Stability against breakup of t μ⁺ d̄ π⁻

Four point charges move in continuous three-dimensional space, with H = Σ pᵢ²/2mᵢ + Σᵢ<ⱼ qᵢqⱼ/rᵢⱼ and ħ = 1. Particles 1 to 4 are t, d̄, π⁻, μ⁺, with charges +1, −1, −1, +1 and masses 26.58, 17.75, 1.321, 1 in muon masses, so that energies are in muonic hartree. Only Coulomb forces act, and nothing decays. E is the bottom of the spectrum, at zero total momentum. Labels such as 12 name groups of particles. Is there a bound state, and by how much?

All bounds are rounded outwards (lower ones down, upper ones up). Percentages come from the printed numbers and, except the first trial function's, are rounded down.

By the HVZ theorem the continuum starts at the lowest breakup into two fragments. A trial energy proves binding only against lower bounds on those. A fragment with no attraction counts as 0, and a pair with attraction −g/r and ν = 1/mᵢ + 1/mⱼ has −g²/(2ν). Triples are bounded below by a verified local energy (Barta) or by their pairs. Upper bounds come from Gaussians or from their own breakups. Rounded outwards:
12 (t d̄): g = 1, ν = 1/26.58 + 1/17.75, energy [−5.321397, −5.321396]
13 (t π⁻): g = 1, ν = 1/26.58 + 1/1.321, energy [−0.629228, −0.629227]
24 (d̄ μ⁺): g = 1, ν = 1/17.75 + 1, energy [−0.473334, −0.473333]
34 (π⁻ μ⁺): g = 1, ν = 1/1.321 + 1, energy [−0.284576, −0.284575]
123 (t d̄ π⁻): [−5.328960, −5.321396], not shown to be below its pair 12
124 (t d̄ μ⁺): [−5.331080, −5.321396], not shown to be below its pair 12
134 (t π⁻ μ⁺): [−0.630040, −0.629227], not shown to be below its pair 13
234 (d̄ π⁻ μ⁺): [−0.474120, −0.473333], not shown to be below its pair 24

The breakups are:
fragments | their charges | energy
12 + 34 | 0, 0 | [−5.605973, −5.605971]
124 + 3 | +1, −1 | [−5.331080, −5.321396]
123 + 4 | −1, +1 | [−5.328960, −5.321396]
13 + 24 | 0, 0 | [−1.102562, −1.102560]
134 + 2 | +1, −1 | [−0.630040, −0.629227]
234 + 1 | −1, +1 | [−0.474120, −0.473333]
14 + 23 | +2, −2 | 0
The lowest is 12 + 34.

A first trial function is exp(−Σ aᵢⱼrᵢⱼ²), with a₁₂ = 32, a₁₃ = 0.0030, a₂₄ = 0.0017, a₃₄ = 0.091 and the rest zero. Its kinetic energy is (3/2)Σaν ≈ (3/2)(32 × 0.09396 + 0.0030 × 0.7946 + 0.0017 × 1.056 + 0.091 × 1.757) ≈ 4.76. Each ⟨1/r⟩ is √(8/(πΩ)), where Ω is the pair's resistance in a network of conductances aᵢⱼ: Ω₁₂ = 0.03125, Ω₁₃ = 214.2, Ω₁₄ = 217.2, Ω₂₃ = 214.2, Ω₂₄ = 217.2, Ω₃₄ = 10.86. The potential energy is −9.027 − 0.1090 + 0.1083 + 0.1090 − 0.1083 − 0.4842 ≈ −9.51. The total, about −4.75, is 15% short of −5.605973.

Sums of such Gaussians, with every aᵢⱼ locally optimized as a random search adds terms, under a growing cap on their widths, give in ball arithmetic the upper bounds U. Margins are relative, and rounded down.
Gaussians | U | margin below −5.605973 | seconds
1 | −4.7556 | −15.2% | 0.2
3 | −5.5286 | −1.39% | 0.6
8 | −5.5947 | −0.202% | 1.8
20 | −5.605175 | −0.0143% | 4.0
60 | −5.605831 | −0.00254% | 8.0
200 | −5.605907 | −0.00118% | 23

The best U stays 6.4×10⁻⁵ above the fragments' upper bound, with ⟨r₂₄⟩ = 91 in the last trial state. So no binding is found, though these bounds don't exclude it. A separate splitting of H into triples gives E ≥ −5.617, so the binding energy is at most 0.0111.